Classical Heisenberg spins on the rectangular lattice, with J₁, J₂, J₃, J₅ and J₆

The infinite rectangular lattice consists of the integer points (x, y), with metric R² = x² + 2y². Each site has a classical unit vector S in three dimensions, and H = Σ J Sᵢ·Sⱼ, counting each pair once, with couplings labelled by symmetry class.

class | R² | example | pairs per site
1 | 1 | (0,0) to (1,0) | 1
2 | 2 | (0,0) to (0,1) | 1
3 | 3 | (0,0) to (1,1) | 2
5 | 6 | (0,0) to (2,1) | 2
6 | 8 | (0,0) to (0,2) | 1

Bound the ground-state energy per site, E₀, for (J₁, J₂, J₃, J₅, J₆) = (6, −2, 6, 6, 5), (6, 2, 2, 1, 1), (3, 1, −1, −1, 1) and (−10, 1, −8, −3, 9).

Decimal bounds are rounded outwards (lower ones down, upper ones up). The field that saturates the spins is rounded up, and gaps come from the printed bounds.

The Luttinger–Tisza method relaxes |S| = 1 on every site to ⟨|S|²⟩ = 1 on average. The energy is then a quadratic form in Fourier modes, so E₀ ≥ min λ(k), where λ is Λ = ½ Σ J e^(ik·r), summed over the separations r. Here k·r = ux + vy.
Λ = J₁ cos u + J₂ cos v + 2J₃ cos u cos v + 2J₅ cos 2u cos v + J₆ cos 2v

Symmetric points of the zone give:
k₁ = (0°, 0°): J₁ + J₂ + 2J₃ + 2J₅ + J₆
k₂ = (180°, 0°): J₂ + 2J₅ + J₆ − J₁ − 2J₃
k₃ = (0°, 180°): J₁ − J₂ − 2J₃ − 2J₅ + J₆
k₄ = (180°, 180°): 2J₃ + J₆ − J₁ − J₂ − 2J₅

For (6, −2, 6, 6, 5), in terms of each class's mean C = ⟨Sᵢ·Sⱼ⟩, the energy per site is E = 6C₁ − 2C₂ + 12C₃ + 12C₅ + 5C₆ ≥ −37. A squared sum of the spins a, b, c, … of a cluster is never negative, and averaging it over the cluster's symmetry images constrains these means. Brackets give the classes of its pairs. Elaborate squares can do better than simple ones, but are listed only where they match the best bound from λ.
On the triangle a (0,0), b (1,0), c (2,1) [ab in class 1; bc in 3; ac in 5], L₁ = ⟨|a + b + c|²⟩ = 3 + 2C₁ + 2C₃ + 2C₅ ≥ 0.
On the straight row a (0,0), b (0,1), c (0,2) [ab, bc in 2; ac in 6], ⟨|2b − a − c|²⟩ = 6 − 8C₂ + 2C₆, so L₂ = 3 − 4C₂ + C₆ ≥ 0.
On the rectangle a (0,0), b (1,0), c (0,1), d (1,1) [ab, cd in 1; ac, bd in 2; ad, bc in 3], ⟨|a − b − c + d|²⟩ = 4 − 4C₁ − 4C₂ + 4C₃, so L₃ = 1 − C₁ − C₂ + C₃ ≥ 0.
On a (0,−1), b (1,0), c (2,0), d (0,1) [bc in 1; ab, bd in 3; ac, cd in 5; ad in 6], L₄ = ⟨|a + b + 2c + d|²⟩ = 7 + 4C₁ + 4C₃ + 8C₅ + 2C₆ ≥ 0.
On the sites of L₄, ⟨|a + b + c + d|²⟩ = 4 + 2C₁ + 4C₃ + 4C₅ + 2C₆, so L₅ = 2 + C₁ + 2C₃ + 2C₅ + C₆ ≥ 0. So E + 201/14 = (6/7)L₁ + (2/7)L₂ + (6/7)L₃ + (3/14)L₄ + (30/7)L₅ ≥ 0.
In floating point, λ = 33, −3, −11, 1 at the symmetric points. The least found is −13.0008, at k = (114.8°, 42.2°). A grid of N steps along each reciprocal period misses at most B(2π/N)²/8, where B sums bounds on Λ's second derivatives in those phases. With B = 112, the grids N = 8, 64, 8192 (refined only where needed, in interval arithmetic) have the least λ = −11.6569, −12.9757, −13.00076, and so prove E₀ ≥ −20.3, −13.12, −13.0008.
Coplanar spins at azimuth k·r on the site at r, with k = (114.8°, 42.2°), all at polar angle 90° (as whenever none is given), have C = (−0.41945, 0.74080, −0.31073, −0.48013, 0.09758) and E ≤ −13.0007. So −13.0008 ≤ E₀ ≤ −13.0007. Relative to the size of the upper bound, the gaps were 185% (bonds), 10% (squares) and 0.00077% (Luttinger–Tisza, all from the grid and rounding). The lower bound used only ⟨|S|²⟩ = 1, so it holds for every mode. The uniform mode has eigenvalue 33, so at magnetization M, E ≥ −13.0008 + 46.0008M², and a field h ≥ 92.01, which adds −hM, saturates the spins.

For (6, 2, 2, 1, 1), E = 6C₁ + 2C₂ + 4C₃ + 2C₅ + C₆ ≥ −15.
On the parallelogram a (−1,0), b (0,0), c (0,1), d (1,1) [ab, cd in 1; bc in 2; ac, bd in 3; ad in 5], ⟨|a + b + c + d|²⟩ = 4 + 4C₁ + 2C₂ + 4C₃ + 2C₅, so L₆ = 2 + 2C₁ + C₂ + 2C₃ + C₅ ≥ 0. So E + 7 = 2L₆ + 2(1 + C₁) + (1 + C₆) ≥ 0.
Here λ = 15, −5, −1, −5 at the symmetric points. A numerical search suggests the line k = (2q, q). Along it, with t = cos q, λ = 16t⁵ − 8t³ + 14t² − 7, which is least at t = 0. The least found is −7, at k = (180°, 90°).
Coplanar spins with k = (180°, 90°) have C = (−1, 0, 0, 0, −1) and E = −7. So E₀ = −7. The gaps were 114% (bonds) and 0 (squares).

For (3, 1, −1, −1, 1), E = 3C₁ + C₂ − 2C₃ − 2C₅ + C₆ ≥ −9.
On the sites of L₃, ⟨|a + b + c + d|²⟩ = 4 + 4C₁ + 4C₂ + 4C₃, so L₇ = 1 + C₁ + C₂ + C₃ ≥ 0.
On a (0,0), b (2,0), c (0,1), d (2,1), e (0,2), f (2,2) [ac, bd, ce, df in 2; ab, cd, ef in a further class 4, with R² = 4; ad, bc, cf, de in 5; ae, bf in 6; af, be in a further class 9, with R² = 12], ⟨|a − b + c − d + e − f|²⟩ = 6 + 8C₂ − 8C₅ + 4C₆ − 6C₄ − 4C₉, so 3 + 4C₂ − 4C₅ + 2C₆ − 3C₄ − 2C₉ ≥ 0. On a (0,0), b (2,0), c (0,1), d (1,1), e (2,1), f (0,2), g (2,2) [cd, de in 1; ac, be, cf, eg in 2; ad, bd, df, dg in 3; ab, ce, fg in 4; ae, bc, cg, ef in 5; af, bg in 6; ag, bf in 9], ⟨|c + 3d + e − a − b − f − g|²⟩ = 15 + 12C₁ − 8C₂ − 24C₃ − 8C₅ + 4C₆ + 6C₄ + 4C₉ ≥ 0. Adding these two with weights 2 and 1 cancels C₄ and C₉ and leaves L₈ = 21 + 12C₁ − 24C₃ − 16C₅ + 8C₆ ≥ 0. So E + 33/8 = L₇ + (1/8)L₈ + (1/2)(1 + C₁) ≥ 0.
Here λ = 1, −1, 7, −3 at the symmetric points. A numerical search suggests the line k = (180°, q). Along it, with t = cos q, λ = 2t² + t − 4, which is least at t = −1/4, where it is −33/8. The least found is −33/8, at k = (180°, 104.5°).
Coplanar spins with k = (180°, 104.5°) have C = (−1, −0.2503800, 0.2503800, −0.2503800, −0.8746197) and E ≤ −4.1249. So −33/8 ≤ E₀ ≤ −4.1249. The gaps were 118% (bonds) and 0.0024% (squares, at the level of rounding).

For (−10, 1, −8, −3, 9), E = −10C₁ + C₂ − 16C₃ − 6C₅ + 9C₆ ≥ −42.
On the sites of L₂, L₉ = ⟨|a − b + c|²⟩ = 3 − 4C₂ + 2C₆ ≥ 0.
On the sites of L₃, ⟨|a − b + c − d|²⟩ = 4 − 4C₁ + 4C₂ − 4C₃, so L₁₀ = 1 − C₁ + C₂ − C₃ ≥ 0.
On (0,0), (1,1), (0,2) [ab, bc in 3; ac in 6], L₁₁ = ⟨|a − b + c|²⟩ = 3 − 4C₃ + 2C₆ ≥ 0.
On (0,0), (2,1), (0,2) [ab, bc in 5; ac in 6], L₁₂ = ⟨|a − b + c|²⟩ = 3 − 4C₅ + 2C₆ ≥ 0. So E + 103/4 = (3/2)L₂ + (3/4)L₉ + 10L₁₀ + (3/2)L₁₁ + (3/2)L₁₂ ≥ 0.
Here λ = −22, 30, 20, 8 at the symmetric points. A numerical search suggests the line k = (0, q). Along it, with t = cos q, λ = 18t² − 21t − 19, which is least at t = 7/12, where it is −201/8. The least found is −201/8, at k = (0°, 54.3°). With B = 109, the grids N = 8, 64, 8192 have the least λ = −24.8492, −25.1111, −201/8, and so prove E₀ ≥ −33.3, −25.25, −25.1251.
Coplanar spins with k = (0°, 54.3°) have C = (1, 0.58354, 0.58354, 0.58354, −0.31896) and E ≤ −25.1249. So −25.1251 ≤ E₀ ≤ −25.1249. The gaps were 67% (bonds), 2.5% (squares) and 0.00080% (Luttinger–Tisza, all from the grid and rounding).